Conserved strings in an Ising model with transverse fields on some sites on a square pyramid

Each site has a spin ½ with Pauli matrices X, Y, Z, and a string is a product of these. Find the lowest eigenvalue E₀, and the next, of
  (a) H = −2Z₁Z₂ − 2Z₁Z₄ − 2Z₁Z₅ − 2Z₂Z₃ − 2Z₂Z₅ − 2Z₃Z₄ − 2Z₃Z₅ − 2Z₄Z₅ − X₃
  (b) H = 3Z₁Z₂ + Z₁Z₄ + 2Z₁Z₅ + Z₂Z₃ + 2Z₂Z₅ + 3Z₃Z₄ + Z₃Z₅ + Z₄Z₅ − 2X₅
  (c) H = Z₁Z₂ + Z₁Z₄ + Z₁Z₅ + Z₂Z₃ + Z₂Z₅ + Z₃Z₄ + Z₃Z₅ + Z₄Z₅ − X₃

Lower bounds are rounded down. Percentages come from the rounded numbers as printed.

(a) A sum Σ aP of mutually anticommuting strings squares to Σ a², so it is at least −√(Σ a²). Splitting the terms into such groups,
  −X₃ − 2Z₂Z₃ ≥ −√(1 + 4) = −√5
  −2Z₁Z₂ − 2Z₁Z₄ − 2Z₃Z₄ − 2Z₁Z₅ − 2Z₂Z₅ − 2Z₃Z₅ − 2Z₄Z₅ ≥ −14 (term by term)
and E₀ ≥ −14 − √5 ≥ −16.2361.

The independent strings q₁ = Z₁Z₂, q₂ = Z₁Z₄ and q₃ = Z₁Z₅ commute with each other and with every term, so each can be set to ±1. Since Z₃Z₄ = q₁q₂·Z₂Z₃, Z₃Z₅ = q₁q₃·Z₂Z₃, Z₁Z₂ = q₁, Z₁Z₄ = q₂, Z₁Z₅ = q₃, Z₂Z₅ = q₁q₃, Z₄Z₅ = q₂q₃,
  H = −2q₁ − 2q₂ − 2q₃ − 2q₁q₃ − 2q₂q₃ + (−2 − 2q₁q₂ − 2q₁q₃)Z₂Z₃ − X₃.
Here Z₂Z₃ and X₃ anticommute. In a sector their sum is traceless, and gives a square root with either sign.

Each row is a sector. Its lowest level is the constant, if any, minus the length of each vector of coefficients.
q₁ q₂ q₃ | constant | coefficients of Z₂Z₃, X₃ | lowest level
+ + + | −10 | (−6, −1) | −10 − √37 ≈ −16.083
+ + − | 2 | (−2, −1) | 2 − √5 ≈ −0.236
+ − + | −2 | (−2, −1) | −2 − √5 ≈ −4.236
+ − − | 2 | (2, −1) | 2 − √5 ≈ −0.236
− + + | −2 | (2, −1) | −2 − √5 ≈ −4.236
− + − | 2 | (−2, −1) | 2 − √5 ≈ −0.236
− − + | 6 | (−2, −1) | 6 − √5 ≈ 3.764
− − − | 2 | (−6, −1) | 2 − √37 ≈ −4.083

Each choice of the q's and of the roots' signs holds two states. So E₀ = −10 − √37 ≈ −16.0828, with two states. The next level is −2 − √5, and the gap is 8 − √5 + √37 ≈ 11.8467. The first bound was 0.95% too low.

(b) Grouping the terms,
  −2X₅ + 2Z₁Z₅ ≥ −√(4 + 4) = −2√2
  3Z₁Z₂ + Z₂Z₃ + Z₁Z₄ + 3Z₃Z₄ + 2Z₂Z₅ + Z₃Z₅ + Z₄Z₅ ≥ −12 (term by term)
and E₀ ≥ −12 − 2√2 ≥ −14.8285.

The independent strings q₁ = Z₁Z₂, q₂ = Z₁Z₃ and q₃ = Z₁Z₄ commute with each other and with every term, so each can be set to ±1. Since Z₂Z₅ = q₁·Z₁Z₅, Z₃Z₅ = q₂·Z₁Z₅, Z₄Z₅ = q₃·Z₁Z₅, Z₁Z₂ = q₁, Z₁Z₄ = q₃, Z₂Z₃ = q₁q₂, Z₃Z₄ = q₂q₃,
  H = 3q₁ + q₃ + q₁q₂ + 3q₂q₃ + (2 + 2q₁ + q₂ + q₃)Z₁Z₅ − 2X₅.
Here Z₁Z₅ and X₅ anticommute. In a sector their sum is traceless, and gives a square root with either sign.

q₁ q₂ q₃ | constant | coefficients of Z₁Z₅, X₅ | lowest level
+ + + | 8 | (6, −2) | 8 − 2√10 ≈ 1.675
+ + − | 0 | (4, −2) | −2√5 ≈ −4.472
+ − + | 0 | (4, −2) | −2√5 ≈ −4.472
+ − − | 4 | (2, −2) | 4 − 2√2 ≈ 1.172
− + + | 0 | (2, −2) | −2√2 ≈ −2.828
− + − | −8 | (0, −2) | −10
− − + | −4 | (0, −2) | −6
− − − | 0 | (−2, −2) | −2√2 ≈ −2.828

Each choice of the q's and of the roots' signs holds two states. So E₀ = −10, with two states. The next level is −6, and the gap is 4. The first bound was 48% too low.

(c) Grouping the terms,
  −X₃ + Z₂Z₃ ≥ −√(1 + 1) = −√2
  Z₁Z₂ + Z₁Z₄ + Z₃Z₄ + Z₁Z₅ + Z₂Z₅ + Z₃Z₅ + Z₄Z₅ ≥ −7 (term by term)
and E₀ ≥ −7 − √2 ≥ −8.4143.

The independent strings q₁ = Z₁Z₂, q₂ = Z₁Z₄ and q₃ = Z₁Z₅ commute with each other and with every term, so each can be set to ±1. Since Z₃Z₄ = q₁q₂·Z₂Z₃, Z₃Z₅ = q₁q₃·Z₂Z₃, Z₁Z₂ = q₁, Z₁Z₄ = q₂, Z₁Z₅ = q₃, Z₂Z₅ = q₁q₃, Z₄Z₅ = q₂q₃,
  H = q₁ + q₂ + q₃ + q₁q₃ + q₂q₃ + (1 + q₁q₂ + q₁q₃)Z₂Z₃ − X₃.
Here Z₂Z₃ and X₃ anticommute. In a sector their sum is traceless, and gives a square root with either sign.

q₁ q₂ q₃ | constant | coefficients of Z₂Z₃, X₃ | lowest level
+ + + | 5 | (3, −1) | 5 − √10 ≈ 1.838
+ + − | −1 | (1, −1) | −1 − √2 ≈ −2.414
+ − + | 1 | (1, −1) | 1 − √2 ≈ −0.414
+ − − | −1 | (−1, −1) | −1 − √2 ≈ −2.414
− + + | 1 | (−1, −1) | 1 − √2 ≈ −0.414
− + − | −1 | (1, −1) | −1 − √2 ≈ −2.414
− − + | −3 | (1, −1) | −3 − √2 ≈ −4.414
− − − | −1 | (3, −1) | −1 − √10 ≈ −4.162

Each choice of the q's and of the roots' signs holds two states. So E₀ = −3 − √2 ≈ −4.4142, with two states. The next level is −1 − √10, and the gap is 2 + √2 − √10 ≈ 0.2519. The first bound was 91% too low.